Density-matrix bounds for singlet CH₃B as the B–C bond stretches, (4e, 5o)

The model geometry, chosen for the singlet, is C3v, with these bond lengths in Å: B–C 1.54; each C–H 1.10. Angle: H1–C–H2 109°. From there B–C is set to r = 1.3, 1.54, 1.8, 2.2, 2.6, 3.1 and 3.9 Å, the pieces moving rigidly. At each point H is the Coulomb Hamiltonian of 4 electrons in the 5 natural orbitals of a ¹A′ CASSCF/cc-pVDZ solution, with 5 inner orbitals (4 a′, 1 a″) kept full. This finite model is defined by its integrals in double precision, and its lower bounds say nothing about the continuum.

Orbitals at 1.54 Å (Cs labels; main atomic weights):
1 (a′): σ(B–C); C 2p 48%, B 2p 25%
2 (a′): on B; B 2s 68%, B 2p 31%
3 (a′), 4 (a″): B 2p
5 (a′): σ*(B–C); B 2p 38%, C 2p 24%, B 2s 16%

E(r) is H's lowest singlet eigenvalue, in millihartree (mEh) from −64.194 hartree. The correlation energy will mean its depth below the restricted Hartree–Fock solution of H that is reached from Φ, the closed-shell determinant of these orbitals with most weight in that state. How do the lower bounds hold up along this path, and do MP2 or coupled cluster fall below them?

Energy bounds are rounded outwards (lower ones down, upper ones up), and MP2, CCSD and CCSD(T) energies towards E. The bounds' gaps, and the percentages that follow, come from the printed numbers, and are rounded up where marked ≤.

⟨H⟩ is linear in the one- and two-electron density matrices (the moments), so its minimum under conditions that every state obeys is a lower bound, here certified in interval arithmetic. The minimizing moments are called the optimum. With annihilators a, occupations n = a†a and their total N, ⟨B†B⟩ ≥ 0 for any linear combination B of monomials aa (D), a†a† (Q) or a†a (G). For aaa (T1) or a†aa (T2), the three-electron terms cancel in ⟨B†B + BB†⟩ ≥ 0. The moments are spin-invariant, and obey the sum rules ⟨X(N − 4)⟩ = ⟨XS_z⟩ = 0 for X = 1 or a†a.

Full CI gives the trial state Ψ (¹A′), which is numerically exact, so the gaps below are the lower bounds' own slack.
r | natural occupations | weight of Φ | correlation energy | E ≤
1.3 Å | 2.00 1.88 0.06 0.06 0.01 | 0.94 | 41.6 | 4.880
1.54 Å | 1.99 1.87 0.07 0.07 0.01 | 0.93 | 48.4 | −48.385
1.8 Å | 1.98 1.86 0.07 0.07 0.03 | 0.92 | 55.7 | −37.463
2.2 Å | 1.94 1.86 0.08 0.07 0.07 | 0.90 | 68.3 | 5.397
2.6 Å | 1.89 1.80 0.18 0.06 0.06 | 0.85 | 85.2 | 41.331
3.1 Å | 1.89 1.60 0.40 0.06 0.06 | 0.75 | 115 | 67.981
3.9 Å | 1.89 1.26 0.74 0.05 0.05 | 0.60 | 169 | 81.449

Lower bounds, with each gap as a share of the correlation energy:
r | DQ | DQG | DQG+T1 | DQG+T1+T2
1.3 Å | −3.93 (21%) | 4.457 (1.0%) | 4.773 (0.26%) | 4.879 (≤ 0.0025%)
1.54 Å | −61.14 (26%) | −49.059 (1.4%) | −48.557 (0.36%) | −48.386 (≤ 0.0021%)
1.8 Å | −56.22 (34%) | −39.001 (2.8%) | −37.780 (0.57%) | −37.465 (≤ 0.0036%)
2.2 Å | −30.5 (53%) | 2.25 (4.6%) | 4.730 (0.98%) | 5.392 (0.0073%)
2.6 Å | −18.2 (70%) | 37.11 (5.0%) | 39.821 (1.8%) | 41.325 (0.0070%)
3.1 Å | −22.4 (79%) | 63.29 (4.1%) | 65.28 (2.3%) | 67.975 (0.0052%)
3.9 Å | −23.3 (62%) | 76.55 (2.9%) | 78.21 (1.9%) | 81.446 (0.0018%)
mean seconds | 0.03 | 0.07 | 0.1 | 0.3

Next is the DQG optimum, uncertified. An eigenvalue is the least value of a condition's mean square over B with coefficients of norm 1 (– if above −10⁻⁵).
r | DQG gap | largest difference from Ψ's occupations | T1 eigenvalue | T2 eigenvalue | gap closed by T1
1.3 Å | 0.423 | 0.0007 | −0.00075 | −0.0024 | 75%
1.54 Å | 0.674 | 0.0018 | −0.0012 | −0.0036 | 74%
1.8 Å | 1.538 | 0.0058 | −0.0032 | −0.0082 | 79%
2.2 Å | 3.147 | 0.017 | −0.0059 | −0.013 | 79%
2.6 Å | 4.221 | 0.022 | −0.0096 | −0.018 | 64%
3.1 Å | 4.691 | 0.030 | −0.013 | −0.028 | 42%
3.9 Å | 4.899 | 0.041 | −0.022 | −0.045 | 34%

At 1.54 Å, Ψ has the leading weights |22000⟩ 0.928, |20200⟩ 0.033, |20020⟩ 0.033 (digits are occupations of that point's natural orbitals, in order). The DQG optimum violates T2, for example on orbitals 1 [σ(B–C)], 2 [on B] and 5 [σ*(B–C)]. Take B₁ = a†₂↓a₂↑a₁↑ and B₂ = a†₂↓a₅↑a₁↑ (braces are anticommutators).
rounded mean of | Ψ | DQG
{B₁†, B₁} = n₁↑n₂↑(1−n₂↓) + (1−n₁↑)(1−n₂↑)n₂↓ = n₂↓ + n₁↑n₂↑ − n₁↑n₂↓ − n₂↑n₂↓ | 0.0000 | 0.0004
{B₂†, B₂} = n₁↑(1−n₂↓)n₅↑ + (1−n₁↑)n₂↓(1−n₅↑) | 0.0002 | −0.0001
{B₁†, B₂} = [n₁↑(1−n₂↓) − (1−n₁↑)n₂↓]a†₂↑a₅↑ = (n₁↑ − n₂↓)a†₂↑a₅↑ | 0.0000 | −0.0015
The last column's −0.0001 for B₂ is already impossible, and the cross term makes it worse. For B = B₁ + B₂, ⟨B†B + BB†⟩ = 0.0004 − 0.0001 − 2×0.0015 = −0.0027, against 0.0002 in Ψ. Alone, this 2×2 block gives E ≥ −48.882, closing 26% of the gap.

That optimum also violates T1, for example on orbitals 1 [σ(B–C)], 2 [on B] and 5 [σ*(B–C)]. Take B₁ = a₅↑a₂↓a₂↑ and B₂ = a₅↑a₁↓a₁↑.
rounded mean of | Ψ | DQG
{B₁†, B₁} = n₂↑n₂↓n₅↑ + (1−n₂↑)(1−n₂↓)(1−n₅↑) = 1 − n₂↑ − n₂↓ − n₅↑ + n₂↑n₂↓ + n₂↑n₅↑ + n₂↓n₅↑ | 0.07084 | 0.06540
{B₂†, B₂} = n₁↑n₁↓n₅↑ + (1−n₁↑)(1−n₁↓)(1−n₅↑) | 0.00025 | 0.00024
{B₁†, B₂} = [n₅↑ + (1−n₅↑)]a†₂↑a†₂↓a₁↓a₁↑ = a†₂↑a†₂↓a₁↓a₁↑ | 0.00336 | 0.00573
In the last column the cross term's size exceeds the Cauchy–Schwarz limit √(0.06540×0.00024) = 0.00396. For B = B₁ − 8B₂, ⟨B†B + BB†⟩ = 0.06540 + 64×0.00024 − 16×0.00573 = −0.01092, against 0.03308 in Ψ. Alone, this 2×2 block gives E ≥ −49.039, closing 3.0% of the gap.

At 3.9 Å, where the DQG gap is largest in mEh, Ψ has the leading weights |22000⟩ 0.596, |20200⟩ 0.349, |02020⟩ 0.017. The DQG optimum violates T2, for example on orbitals 1 [B 2s], 2 [σ(B–C)] and 3 [σ*(B–C)]. Take B₁ = a†₁↓a₃↑a₁↑ and B₂ = a†₁↓a₂↑a₁↑.
rounded mean of | Ψ | DQG
{B₁†, B₁} = n₁↑(1−n₁↓)n₃↑ + (1−n₁↑)n₁↓(1−n₃↑) = n₁↓ − n₁↑n₁↓ + n₁↑n₃↑ − n₁↓n₃↑ | 0.000 | 0.002
{B₂†, B₂} = n₁↑(1−n₁↓)n₂↑ + (1−n₁↑)n₁↓(1−n₂↑) | 0.000 | −0.001
{B₁†, B₂} = [n₁↑(1−n₁↓) − (1−n₁↑)n₁↓]a†₃↑a₂↑ = (n₁↑ − n₁↓)a†₃↑a₂↑ | 0.000 | −0.021
The last column's −0.001 for B₂ is already impossible, and the cross term makes it worse. For B = B₁ + B₂, ⟨B†B + BB†⟩ = 0.002 − 0.001 − 2×0.021 = −0.041, against 0.000 in Ψ. Alone, this 2×2 block gives E ≥ 78.83, closing 47% of the gap.

That optimum also violates T1, for example on orbitals 1 [B 2s], 2 [σ(B–C)], 3 [σ*(B–C)] and 4 [B 2p]. Take B₁ = a₄↑a₃↓a₁↑ and B₂ = a₄↑a₂↑a₁↓.
rounded mean of | Ψ | DQG
{B₁†, B₁} = n₁↑n₃↓n₄↑ + (1−n₁↑)(1−n₃↓)(1−n₄↑) = 1 − n₁↑ − n₃↓ − n₄↑ + n₁↑n₃↓ + n₁↑n₄↑ + n₃↓n₄↑ | 0.017 | 0.017
{B₂†, B₂} = n₁↓n₂↑n₄↑ + (1−n₁↓)(1−n₂↑)(1−n₄↑) | 0.010 | 0.014
{B₁†, B₂} = [n₄↑ + (1−n₄↑)]a†₁↑a†₃↓a₂↑a₁↓ = a†₁↑a†₃↓a₂↑a₁↓ | 0.000 | −0.021
In the last column the cross term's size exceeds the Cauchy–Schwarz limit √(0.017×0.014) = 0.015. For B = B₁ + B₂, ⟨B†B + BB†⟩ = 0.017 + 0.014 − 2×0.021 = −0.011, against 0.027 in Ψ. Alone, this 2×2 block gives E ≥ 76.61, closing 1.2% of the gap.

MP2, CCSD (iterated from the CISD amplitudes) and CCSD(T) are floating-point values for the same H, on the restricted Hartree–Fock solution that Φ relaxes to. A value below a lower bound is marked with the first rung that shows it. Unmarked values lie above E.
r | HOMO–LUMO gap (hartree) | MP2 | CCSD | CCSD(T)
1.3 Å | 0.55 | 24.8 | 4.899 | 4.891
1.54 Å | 0.54 | −25.1 | −48.360 | −48.367
1.8 Å | 0.52 | −10.8 | −37.404 | −37.428
2.2 Å | 0.48 | 38.3 | 5.524 | 5.468
2.6 Å | 0.42 | 83.3 | 41.454 | 41.400
3.1 Å | 0.32 | 125.4 | 67.972 < DQG+T1+T2 | 67.971 < DQG+T1+T2
3.9 Å | 0.20 | 155.9 | 81.314 < DQG+T1+T2 | 81.379 < DQG+T1+T2
CCSD is below this H's exact energy at 3.1 Å and 3.9 Å, at 3.9 Å by at least 81.446 − 81.314 = 0.132 mEh (0.078% of the correlation energy). CCSD(T) is below this H's exact energy at 3.1 Å and 3.9 Å, at 3.9 Å by at least 81.446 − 81.379 = 0.067 mEh (0.040% of the correlation energy).

One point's lower bound and another's upper bound enclose E(3.9 Å) − E(1.54 Å), which the trial energies put at 129.834.
conditions | at least | at most | width over that
DQG | 76.55 − (−48.385) = 124.935 | 81.449 − (−49.059) = 130.508 | 4.3%
DQG+T1 | 78.21 − (−48.385) = 126.595 | 81.449 − (−48.557) = 130.006 | 2.6%
DQG+T1+T2 | 81.446 − (−48.385) = 129.831 | 81.449 − (−48.386) = 129.835 | 0.0031%
DQG proves that 1.54 Å is the lowest of these points in this orbital space, whereas DQ cannot rule out 1.8 Å.